Pairing of 13 active spin-½ fermions in momentum shells of a periodic cube: quasi-spin bounds

Above one frozen level, the model keeps five levels at ε = 0, 1, 2, 3, 4 (in model units), with room for 6, 12, 8, 6, 24 time-reversed pairs. Of the 13 spin-½ fermions, one in level 2 stays unpaired (seniority 1), and its fixed energy 1 is left out. With p_j pairs in level j, and S₊ = Σ S_j₊ creating a pair in any state,
H = 2 p₂ + 4 p₃ + 6 p₄ + 8 p₅ − G S₊S₋, G = 0.08.
Bound the lowest energy E in this sector.

Bounds are rounded outwards (lower ones down, upper ones up), and the terms that go into them to the safe side. Gaps come from the printed numbers, unless stated otherwise.

Blocking leaves Ω = 6, 11, 8, 6, 24 places for 6 pairs. The levels are quasi-spins 3, 11/2, 4, 3, 12, with S_j₊S_j₋ = p_j(Ω_j − p_j + 1). The Fermi sea p = (6, 0, 0, 0, 0) gives E ≤ 0 − 0.08·(6·1) = −0.48. The total quasi-spin is ≤ 55/2, so its Casimir gives S₊S₋ ≤ 6·50 = 300 and E ≥ 0 − 0.08·300 = −24. The state φ that attains 300 fills each level to 6/55, and has energy (6/55)·282 − 24 ≤ 6.77.

Schur complement. The state φ draws 6 of 55 places without replacement, so its energy variance is (6·49/54)·[1924/55 − (282/55)²] ≤ 47.328. Orthogonal to φ the quasi-spin is ≤ 53/2, so S₊S₋ ≤ 5·49 and H ≥ 0 − 0.08·245 = −19.6. With φ's energy rounded down, the lower root of (6.763 − E)(−19.6 − E) = 47.328 gives E ≥ −21.29.

Two-level pieces. Write H as a sum of four pieces, each with one step of the spectrum and a share of G, so that E is at least the sum of their minima. With q pairs above level k, a piece is tridiagonal in q, for two quasi-spins that Perron–Frobenius makes maximal.
k | piece | quasi-spins | q | lowest ≥
1 | 2 q − 0.0328 S₊S₋ | 3, 49/2 | 0 to 6 | −1.509
2 | 2 q − 0.0256 S₊S₋ | 17/2, 19 | 0 to 6 | −3.121
3 | 2 q − 0.0152 S₊S₋ | 25/2, 15 | 0 to 6 | −2.275
4 | 2 q − 0.0064 S₊S₋ | 31/2, 12 | 0 to 6 | −1.076
Piece 1 has diagonal (−0.1968, 0.0648, 0.4576, 0.9816, 1.6368, 2.4232, 3.3408) and off-diagonal −0.0328·(√294, √960, √1692, √2208, √2250, √1584). Shifted by 1.509, its pivots are 1.31, 1.33, 1.19, 0.963, 0.679, 0.368, 0.22 > 0.
Piece 2 has diagonal (−1.8432, −0.6368, 0.672, 2.0832, 3.5968, 5.2128, 6.9312) and off-diagonal −0.0256·(√2736, √4810, √6048, √6300, √5440, √3366). Shifted by 3.121, its pivots are 1.28, 1.08, 0.877, 0.684, 0.679, 3.08, 9.3 > 0.
Piece 3 has diagonal (−1.824, −0.052, 1.7808, 3.6744, 5.6288, 7.644, 9.72) and off-diagonal −0.0152·(60, √6090, √7392, √7452, √6240, √3750). Shifted by 2.275, its pivots are 0.451, 0.379, 0.341, 0.943, 6.08, 9.68, 12 > 0.
Summing all four, E ≥ −7.99.

Barta. No off-diagonal element of H is positive, so E is at least the least local energy Hψ/ψ of any ψ > 0. With the amplitude Π x_j^p_j on each placement of the 6 pairs, Hψ/ψ = Σ 2ε_j p_j − G[6 + (Σ p_j/x_j)(Σ (Ω_j − p_j) x_j)]. For x = 1, 0.4069, 0.2554, 0.1861, 0.1464, the five lowest of the 210 fillings p and the highest are
(0, 0, 0, 6, 0): 36 − 0.08·(6 + 32.241·16.0327) ≥ −5.84
(6, 0, 0, 0, 0): 0 − 0.08·(6 + 6·11.1493) ≥ −5.84
(0, 0, 6, 0, 0): 24 − 0.08·(6 + 23.493·15.6169) ≥ −5.84
(0, 6, 0, 0, 0): 12 − 0.08·(6 + 14.746·14.7079) ≥ −5.84
(0, 0, 0, 0, 6): 48 − 0.08·(6 + 40.984·16.2709) ≥ −5.83
(3, 0, 0, 0, 3): 24 − 0.08·(6 + 23.492·13.7101) ≥ −2.25
So E ≥ −5.84.

Cauchy–Schwarz. With weights w = 0.245, 0.305, 0.146, 0.075, 0.229 of sum 1, S₊S₋ ≤ Σ S_j₊S_j₋/w_j, so H ≥ Σ f_j(p_j) with convex f_j:
f₁ = −(0.08/0.245) p(7 − p), increments −1.96, −1.31, −0.65, 0, 0.65, 1.31
f₂ = 2 p − (0.08/0.305) p(12 − p), increments −0.89, −0.36, 0.16, 0.69, …, 4.36
f₃ = 4 p − (0.08/0.146) p(9 − p), increments −0.38, 0.71, 1.81, 2.90, 4.00, 5.10, 6.19, 7.29
f₄ = 6 p − (0.08/0.075) p(7 − p), increments −0.40, 1.73, 3.87, 6.00, 8.13, 10.27
f₅ = 8 p − (0.08/0.229) p(25 − p), increments −0.38, 0.31, 1.01, 1.71, …, 15.69
The 6 smallest increments end at −0.38 (next: −0.38) and give p = (3, 1, 0, 1, 1), so E ≥ −3.919 − 0.886 + 0 − 0.4 − 0.385 ≥ −5.59.

The projected BCS state (S₁₊ + 0.42 S₂₊ + 0.24 S₃₊ + 0.17 S₄₊ + 0.13 S₅₊)⁶|blocked⟩/6! has a squared norm of about 206, the t⁶ coefficient of (1 + t)⁶ (1 + 0.1764 t)¹¹ (1 + 0.0576 t)⁸ (1 + 0.0289 t)⁶ (1 + 0.0169 t)²⁴. It has ⟨p⟩ ≈ 3.23, 1.73, 0.450, 0.173, 0.409 and, from unrounded values, Σ 2ε_j⟨p_j⟩ ≤ 9.576 and ⟨S₊S₋⟩ ≥ 176.313, so E ≤ 9.576 − 0.08·176.313 ≤ −4.529. Barta's least and greatest local energies Hψ/ψ for a converged ψ > 0 (210 components, 10 ms) give −4.546 ≤ E ≤ −4.545, with ⟨p⟩ ≈ 3.28, 1.72, 0.449, 0.165, 0.386. That upper bound is a gain of 4.065 on the sea, of which this projected state misses 0.39%.

The column G = 0.08 gives the gap from each lower bound above to −4.545, as a share of that gain. The other two use their own gains, and retuned, unrounded bounds.
method | G = 0.02 | G = 0.08 | G = 0.32 | time
Casimir | 15586% | 479% | 42% | <1 ms
Schur | 16701% | 412% | 20% | <1 ms
two-level pieces | 262% | 85% | 2.0% | 40 ms
Barta | 439% | 32% | 0.48% | 50 ms
Cauchy–Schwarz | 0.17% | 26% | 10% | 50 ms